Free fermions in disguise: an open chain of five spins with multi-spin terms

Each site has a spin ½ with Pauli matrices X, Y, Z, and a string is a product of these. Enclose the lowest eigenvalue E₀ of
  (a) H = −3X₁ − Z₁X₂ − 3Z₁Z₂X₃ − 3Z₂Z₃X₄ − 3Z₂Z₃Z₄X₅
  (b) H = −2X₁ − 2Z₁X₂ − 3Z₁Z₂X₃ − Z₂Z₃X₄ − 2Z₂Z₃Z₄X₅
  (c) H = −X₁ − Z₁X₂ − Z₁Z₂X₃ − Z₂Z₃X₄ − Z₂Z₃Z₄X₅
  (d) H = −X₁ − Z₁X₂ − 2Z₁Z₂X₃ − Z₂Z₃X₄ − Z₂Z₃Z₄X₅

Bounds, including intermediate ones, are rounded outwards (lower ones down, upper ones up). Percentages come from the rounded numbers as printed.

(a) A sum Σ aP of mutually anticommuting strings squares to Σ a², so it is at least −√(Σ a²). Splitting the terms into such groups,
  −Z₁X₂ − 3Z₁Z₂X₃ − 3Z₂Z₃X₄ − 3Z₂Z₃Z₄X₅ ≥ −√(1 + 9 + 9 + 9) = −2√7
  −3X₁ ≥ −3
and E₀ ≥ −3 − 2√7 ≥ −8.2916.

Among earlier terms, the j-th anticommutes with just those from number k on, where k = 1, 1, 2, 2 for j = 2 to 5. As k never falls, the anticommutation graph is a unit interval graph, with no claw and no chordless cycle beyond triangles. By the theorem of Fendley and of Elman, Chapman and Flammia, the levels are then all the sums Σ ±ε, where the 1/ε² are the roots of Q(u), the sum over commuting subsets of terms of Π(−u·coefficient²). Let Qⱼ be Q for the first j terms. A subset either omits the j-th term or omits its neighbours. From Q₀ = 1,
  Q₁ = Q₀ − 9uQ₀ = 1 − 9u
  Q₂ = Q₁ − uQ₀ = 1 − 10u
  Q₃ = Q₂ − 9uQ₀ = 1 − 19u
  Q₄ = Q₃ − 9uQ₁ = 1 − 28u + 81u²
  Q₅ = Q₄ − 9uQ₁ = 1 − 37u + 162u²
So x = ε² is a root of x² − 37x + 162:
  ε² = 37/2 − √721/2, so 2.252 < ε < 2.253
  ε² = 37/2 + √721/2, so 5.65 < ε < 5.651

Hence E₀ ≥ −2.253 − 5.651 = −7.904 and E₀ ≤ −7.902, with a gap of at least 4.504 to the next distinct level. Numerically (uncertified) E₀ ≈ −7.9029, so the first bound was 4.9% too low.

(b) Grouping the terms,
  −2Z₁X₂ − 3Z₁Z₂X₃ − Z₂Z₃X₄ − 2Z₂Z₃Z₄X₅ ≥ −√(4 + 9 + 1 + 4) = −3√2
  −2X₁ ≥ −2
and E₀ ≥ −2 − 3√2 ≥ −6.2427.

From Q₀ = 1,
  Q₁ = Q₀ − 4uQ₀ = 1 − 4u
  Q₂ = Q₁ − 4uQ₀ = 1 − 8u
  Q₃ = Q₂ − 9uQ₀ = 1 − 17u
  Q₄ = Q₃ − uQ₁ = 1 − 18u + 4u²
  Q₅ = Q₄ − 4uQ₁ = 1 − 22u + 20u²
So x = ε² is a root of x² − 22x + 20:
  ε² = 11 − √101, so 0.974 < ε < 0.975
  ε² = 11 + √101, so 4.588 < ε < 4.589

Hence E₀ ≥ −0.975 − 4.589 = −5.564 and E₀ ≤ −5.562, with a gap of at least 1.948 to the next distinct level. Numerically E₀ ≈ −5.5628, so the first bound was 12% too low.

(c) Grouping the terms,
  −Z₁X₂ − Z₁Z₂X₃ − Z₂Z₃X₄ − Z₂Z₃Z₄X₅ ≥ −√(1 + 1 + 1 + 1) = −2
  −X₁ ≥ −1
and E₀ ≥ −3.

From Q₀ = 1,
  Q₁ = Q₀ − uQ₀ = 1 − u
  Q₂ = Q₁ − uQ₀ = 1 − 2u
  Q₃ = Q₂ − uQ₀ = 1 − 3u
  Q₄ = Q₃ − uQ₁ = 1 − 4u + u²
  Q₅ = Q₄ − uQ₁ = 1 − 5u + 2u²
So x = ε² is a root of x² − 5x + 2:
  ε² = 5/2 − √17/2, so 0.662 < ε < 0.663
  ε² = 5/2 + √17/2, so 2.135 < ε < 2.136

Hence E₀ ≥ −0.663 − 2.136 = −2.799 and E₀ ≤ −2.797, with a gap of at least 1.324 to the next distinct level. Numerically E₀ ≈ −2.7979, so the first bound was 7.2% too low.

(d) Grouping the terms,
  −Z₁X₂ − 2Z₁Z₂X₃ − Z₂Z₃X₄ − Z₂Z₃Z₄X₅ ≥ −√(1 + 4 + 1 + 1) = −√7
  −X₁ ≥ −1
and E₀ ≥ −1 − √7 ≥ −3.6458.

From Q₀ = 1,
  Q₁ = Q₀ − uQ₀ = 1 − u
  Q₂ = Q₁ − uQ₀ = 1 − 2u
  Q₃ = Q₂ − 4uQ₀ = 1 − 6u
  Q₄ = Q₃ − uQ₁ = 1 − 7u + u²
  Q₅ = Q₄ − uQ₁ = 1 − 8u + 2u²
So x = ε² is a root of x² − 8x + 2:
  ε² = 4 − √14, so 0.508 < ε < 0.509
  ε² = 4 + √14, so 2.782 < ε < 2.783

Hence E₀ ≥ −0.509 − 2.783 = −3.292 and E₀ ≤ −3.290, with a gap of at least 1.016 to the next distinct level. Numerically E₀ ≈ −3.2907, so the first bound was 11% too low.